Lehmann's bounds on two ¹Σ⁺ levels of ON¹³⁺ at R = 1 bohr

Two electrons move in the continuum around fixed nuclei: O and N are a distance R apart, where R = 1. In atomic units Ĥ = h₁ + h₂ + 1/r₁₂, with h = −∇²/2 − 8/r_O − 7/r_N. Energies omit the nuclear repulsion, 56/1 = 56. The point group is C∞v, of whose rotations about the z axis only multiples of 45° are used to sort the states. In the sector ¹Σ⁺ (totally symmetric), the levels are E₀ ≤ E₁ ≤ …, with each multiplet counted once. Enclose the lowest few together.

Energy bounds are rounded outwards (lower ones and ρ down, upper ones up), and certified gaps are rounded up. The height above E₀ and its percentage come from the printed bounds.

The states of h below −7.6 are counted by the eigenvalues above 1 of its Birman–Schwinger kernel. Expanding that in 1300 Sturmians, with a bound on the rest, shows that eigenvalue number 18 is at most 0.969, so there are only 17: 7×σ + 4×π + δ. Gaussian orbitals |i⟩ approximate those, and 4×σ + 2×π more allow for correlation. Bounds on their residuals prove h ≥ Σ eᵢ|i⟩⟨i| − 7.6(1 − P), where P projects on all 25. These are the main ones used below, with their radius about the centre of charge, their mean inverse distance from each kind of centre (which shows where they sit) and their e:

orbital | √⟨r²⟩ | ⟨1/r_O⟩ | ⟨1/r_N⟩ | e
1σ | 0.507 | 7.98 | 1.01 | −39.048
2σ | 0.574 | 1.03 | 6.96 | −32.564
3σ | 0.524 | 2.09 | 1.92 | −17.141
4σ | 0.97 | 2.06 | 0.82 | −13.199
5σ | 1.1 | 0.87 | 1.86 | −11.793

Without repulsion a configuration has its bare energy, the sum of its e. A state with an electron outside P is only known to lie above −39.048 − 7.6 = −46.648, a ceiling on every bound from these orbitals. Bazley's projection restores part of the repulsion: by Cauchy–Schwarz, 1/r₁₂ is at least the operator that is (Q r₁₂ Q)⁻¹ on a set Q of configurations and 0 elsewhere, so that replacement lowers every level.

Alone in Q, a configuration is lifted by 1/⟨r₁₂⟩, which is less than its true ⟨1/r₁₂⟩, while the others stay at their bare energies. The lowest few are:

sector | configuration | bare | ⟨r₁₂⟩ | bare + 1/⟨r₁₂⟩ | ⟨1/r₁₂⟩
¹Σ⁺ | (1σ)² | −39.048 − 39.048 = −78.096 | 0.2749 | −74.46 | 4.99
¹Σ⁺ | 1σ 2σ | −39.048 − 32.564 = −71.612 | 1.011 | −70.62 | 1.04
¹Σ⁺ | (2σ)² | −32.564 − 32.564 = −65.128 | 0.3162 | −61.97 | 4.34
¹Σ⁺ | 1σ 3σ | −39.048 − 17.141 = −56.189 | 0.6568 | −54.67 | 2.08
¹Σ⁺ | 1σ 4σ | −39.048 − 13.199 = −52.247 | 0.7055 | −50.83 | 2.00
¹Σ⁺ | 1σ 5σ | −39.048 − 11.793 = −50.841 | 1.362 | −50.11 | 0.861
¹Σ⁺ | 2σ 3σ | −32.564 − 17.141 = −49.705 | 0.7013 | −48.28 | 1.92

That projection supplies a ρ ≤ Eₙ. Take the lowest n Ritz functions ψ of K correlated Gaussians, with upper bounds λ and residuals r = (Ĥ − λ)ψ. If their matrix of (Ĥ − x)(Ĥ − ρ) has k negative eigenvalues, then at least k levels lie between x and ρ, so Eₙ₋ₖ > x. That is Lehmann's bound. Even with half its kinetic energy, h is certified to stay above −82. So with T the electrons' kinetic energy and any s > 0, Ĥ + c ≥ (T + s)/2 for c = 164 + s/2. Dividing the product by Ĥ + c gives a weighted bound, in which (ρ + c)μ takes the place of ‖r‖² when x is near λ, for a certified μ ≥ 2⟨r|(T + s)⁻¹|r⟩. For comparison, "one by one" estimates the gap from applying that to single functions from the top down, each taking as its ρ the better of the result for the level above and Bazley's bound on it.

¹Σ⁺ has 11·12/2 (σ⊗σ) + 6·7/2 (π⊗π) + 1·2/2 (δ⊗δ) = 88 configurations. With Q made from the lowest orbitals:

orbitals | size of Q | E₀ ≥ | E₁ ≥ | E₂ ≥
1 | 1 | −74.459 | −71.612 | −65.128
2 | 3 | −74.452 | −70.616 | −61.956
3 | 6 | −74.390 | −70.599 | −61.885
5 | 7 | −74.386 | −70.599 | −61.883
8 | 13 | −74.319 | −70.595 | −61.872
12 | 25 | −74.293 | −70.590 | −61.795
17 | 39 | −74.275 | −70.589 | −61.774
21 | 61 | −74.137 | −70.578 | −61.664
25 | 88 | −73.807 | −70.573 | −61.359

Take n = 2, ρ = −61.36, s = 50 and c = 189. In brackets is each Ritz value's gap to its weighted lower bound, with both rounded outwards:

K | λ₀ | λ₁ | seconds
8 | −72.719 (13.249) | −69.865 (13.499) | 0.2
16 | −73.179 (1.733) | −70.454 (2.775) | 0.4
32 | −73.242 (0.179) | −70.532 (0.394) | 0.8
64 | −73.248 (0.014) | −70.543 (0.032) | 2.2
128 | −73.24909 (0.00091) | −70.5447 (0.0023) | 6.6
256 | −73.24911 (0.00015) | −70.54476 (0.00028) | 24

At K = 256, the certified gaps compare with the estimates from the matrix's diagonal alone:

level | ‖r‖²/(ρ − λ) | unweighted gap | μ(ρ + c)/(ρ − λ) | weighted gap | one by one
E₀ | 20.5/11.88911 ≈ 1.7 | 1.8 | 1.28×10⁻⁵·127.64/11.88911 ≈ 0.00014 | 0.00015 | 0.00056
E₁ | 19.7/9.18476 ≈ 2.1 | 2.2 | 1.99×10⁻⁵·127.64/9.18476 ≈ 0.00028 | 0.00028 | 0.00028

level | leading configurations (uncertified) | best enclosure | height above E₀
E₀ | (1σ)² 99% | [−73.24926, −73.24911] | —
E₁ | 1σ 2σ over 99% | [−70.54504, −70.54476] | [2.70407, 2.70450] (±0.0080%)